Kerr modes with pair hopping on a square

The a are boson annihilation operators, with no limit on the numbers n = a†a. Enclose the lowest eigenvalue E₀ of
  (a) H = −4a₁†a₁ − 4a₂†a₂ − 4a₃†a₃ − 4a₄†a₄ + 5a₁†²a₁² + 5a₂†²a₂² + 5a₃†²a₃² + 5a₄†²a₄² − (2a₁ + 2a₂ + 2a₃ + 2a₄ + 2a₂†²a₁² + 2a₄†²a₁² + 2a₃†²a₂² + 2a₄†²a₃² + h.c.)
  (b) H = 4a₁†a₁ + 4a₂†a₂ + 4a₃†a₃ + 4a₄†a₄ + 3a₁†²a₁² + 3a₂†²a₂² + 3a₃†²a₃² + 3a₄†²a₄² − (6a₁ + 6a₂ + 6a₃ + 6a₄ + a₂†²a₁² + a₄†²a₁² + a₃†²a₂² + a₄†²a₃² + h.c.)
  (c) H = a₁†a₁ + a₂†a₂ + a₃†a₃ + a₄†a₄ + 4a₁†²a₁² + 4a₂†²a₂² + 4a₃†²a₃² + 4a₄†²a₄² − (6a₁ + 6a₂ + 6a₃ + 6a₄ + a₂†²a₁² + a₄†²a₁² + a₃†²a₂² + a₄†²a₃² + h.c.)
  (d) H = −4a₁†a₁ − 4a₂†a₂ − 4a₃†a₃ − 4a₄†a₄ + 3a₁†²a₁² + 3a₂†²a₂² + 3a₃†²a₃² + 3a₄†²a₄² − (8a₁ + 8a₂ + 8a₃ + 8a₄ + a₂†²a₁² + a₄†²a₁² + a₃†²a₂² + a₄†²a₃² + h.c.)

(a) With |A|² = A†A, put each term that changes the n's into a square:
  2|a₁² − a₂²|² = 2a₁†²a₁² + 2a₂†²a₂² − (2a₂†²a₁² + h.c.)
  2|a₁² − a₄²|² = 2a₁†²a₁² + 2a₄†²a₄² − (2a₄†²a₁² + h.c.)
  2|a₂² − a₃²|² = 2a₂†²a₂² + 2a₃†²a₃² − (2a₃†²a₂² + h.c.)
  2|a₃² − a₄²|² = 2a₃†²a₃² + 2a₄†²a₄² − (2a₄†²a₃² + h.c.)
  |−2 + a₁|² = 4 + a₁†a₁ − (2a₁ + h.c.)
  |−2 + a₂|² = 4 + a₂†a₂ − (2a₂ + h.c.)
  |−2 + a₃|² = 4 + a₃†a₃ − (2a₃ + h.c.)
  |−2 + a₄|² = 4 + a₄†a₄ − (2a₄ + h.c.)
Since a†²a² = n(n − 1), what is left is −16 and a function of each whole number n:
  n₁(n₁ − 1) − 5n₁ ≥ −9, at n₁ = 3
  n₂(n₂ − 1) − 5n₂ ≥ −9, at n₂ = 3
  n₃(n₃ − 1) − 5n₃ ≥ −9, at n₃ = 3
  n₄(n₄ − 1) − 5n₄ ≥ −9, at n₄ = 3
The squares are nonnegative, so adding all this gives E₀ ≥ −52.

For an upper bound, take coherent states with α = (1.6, 1.6, 1.6, 1.6), which replace each a and a† by its α. Then ⟨H⟩ = −4·2.56 − 4·2.56 − 4·2.56 − 4·2.56 + 5·6.5536 + 5·6.5536 + 5·6.5536 + 5·6.5536 − 4·1.6 − 4·1.6 − 4·1.6 − 4·1.6 − 4·6.5536 − 4·6.5536 − 4·6.5536 − 4·6.5536 = −40.3456.

Hence −52 ≤ E₀ ≤ −40.3456, a gap of 29% of the trial energy's depth below the vacuum (at 0).

(b) Take
  |a₁² − a₂²|² = a₁†²a₁² + a₂†²a₂² − (a₂†²a₁² + h.c.)
  |a₁² − a₄²|² = a₁†²a₁² + a₄†²a₄² − (a₄†²a₁² + h.c.)
  |a₂² − a₃²|² = a₂†²a₂² + a₃†²a₃² − (a₃†²a₂² + h.c.)
  |a₃² − a₄²|² = a₃†²a₃² + a₄†²a₄² − (a₄†²a₃² + h.c.)
  6|−1 + a₁|² = 6 + 6a₁†a₁ − (6a₁ + h.c.)
  6|−1 + a₂|² = 6 + 6a₂†a₂ − (6a₂ + h.c.)
  6|−1 + a₃|² = 6 + 6a₃†a₃ − (6a₃ + h.c.)
  6|−1 + a₄|² = 6 + 6a₄†a₄ − (6a₄ + h.c.)
What is left is −24 and
  n₁(n₁ − 1) − 2n₁ ≥ −2, at n₁ = 1
  n₂(n₂ − 1) − 2n₂ ≥ −2, at n₂ = 1
  n₃(n₃ − 1) − 2n₃ ≥ −2, at n₃ = 1
  n₄(n₄ − 1) − 2n₄ ≥ −2, at n₄ = 1
So E₀ ≥ −32.

For an upper bound, take coherent states with α = (1, 1, 1, 1). Then ⟨H⟩ = 4 + 4 + 4 + 4 + 3 + 3 + 3 + 3 − 12 − 12 − 12 − 12 − 2 − 2 − 2 − 2 = −28.

Hence −32 ≤ E₀ ≤ −28, a gap of 14% of the trial energy's depth below the vacuum (at 0).

(c) Take
  |a₁² − a₂²|² = a₁†²a₁² + a₂†²a₂² − (a₂†²a₁² + h.c.)
  |a₁² − a₄²|² = a₁†²a₁² + a₄†²a₄² − (a₄†²a₁² + h.c.)
  |a₂² − a₃²|² = a₂†²a₂² + a₃†²a₃² − (a₃†²a₂² + h.c.)
  |a₃² − a₄²|² = a₃†²a₃² + a₄†²a₄² − (a₄†²a₃² + h.c.)
  (3/10)|−5 + 4a₁|² = 15/2 + (24/5)a₁†a₁ − (6a₁ + h.c.)
  (3/10)|−5 + 4a₂|² = 15/2 + (24/5)a₂†a₂ − (6a₂ + h.c.)
  (3/10)|−5 + 4a₃|² = 15/2 + (24/5)a₃†a₃ − (6a₃ + h.c.)
  (3/10)|−5 + 4a₄|² = 15/2 + (24/5)a₄†a₄ − (6a₄ + h.c.)
What is left is −30 and
  2n₁(n₁ − 1) − (19/5)n₁ ≥ −19/5, at n₁ = 1
  2n₂(n₂ − 1) − (19/5)n₂ ≥ −19/5, at n₂ = 1
  2n₃(n₃ − 1) − (19/5)n₃ ≥ −19/5, at n₃ = 1
  2n₄(n₄ − 1) − (19/5)n₄ ≥ −19/5, at n₄ = 1
So E₀ ≥ −226/5 = −45.2.

For an upper bound, take coherent states with α = (1, 1, 1, 1). Then ⟨H⟩ = 1 + 1 + 1 + 1 + 4 + 4 + 4 + 4 − 12 − 12 − 12 − 12 − 2 − 2 − 2 − 2 = −36.

Hence −45.2 ≤ E₀ ≤ −36, a gap of 26% of the trial energy's depth below the vacuum (at 0).

(d) Take
  |a₁² − a₂²|² = a₁†²a₁² + a₂†²a₂² − (a₂†²a₁² + h.c.)
  |a₁² − a₄²|² = a₁†²a₁² + a₄†²a₄² − (a₄†²a₁² + h.c.)
  |a₂² − a₃²|² = a₂†²a₂² + a₃†²a₃² − (a₃†²a₂² + h.c.)
  |a₃² − a₄²|² = a₃†²a₃² + a₄†²a₄² − (a₄†²a₃² + h.c.)
  4|−2 + a₁|² = 16 + 4a₁†a₁ − (8a₁ + h.c.)
  4|−2 + a₂|² = 16 + 4a₂†a₂ − (8a₂ + h.c.)
  4|−2 + a₃|² = 16 + 4a₃†a₃ − (8a₃ + h.c.)
  4|−2 + a₄|² = 16 + 4a₄†a₄ − (8a₄ + h.c.)
What is left is −64 and
  n₁(n₁ − 1) − 8n₁ ≥ −20, at n₁ = 4
  n₂(n₂ − 1) − 8n₂ ≥ −20, at n₂ = 4
  n₃(n₃ − 1) − 8n₃ ≥ −20, at n₃ = 4
  n₄(n₄ − 1) − 8n₄ ≥ −20, at n₄ = 4
So E₀ ≥ −144.

For an upper bound, take coherent states with α = (2, 2, 2, 2). Then ⟨H⟩ = −4·4 − 4·4 − 4·4 − 4·4 + 3·16 + 3·16 + 3·16 + 3·16 − 16·2 − 16·2 − 16·2 − 16·2 − 2·16 − 2·16 − 2·16 − 2·16 = −128.

Hence −144 ≤ E₀ ≤ −128, a gap of 13% of the trial energy's depth below the vacuum (at 0).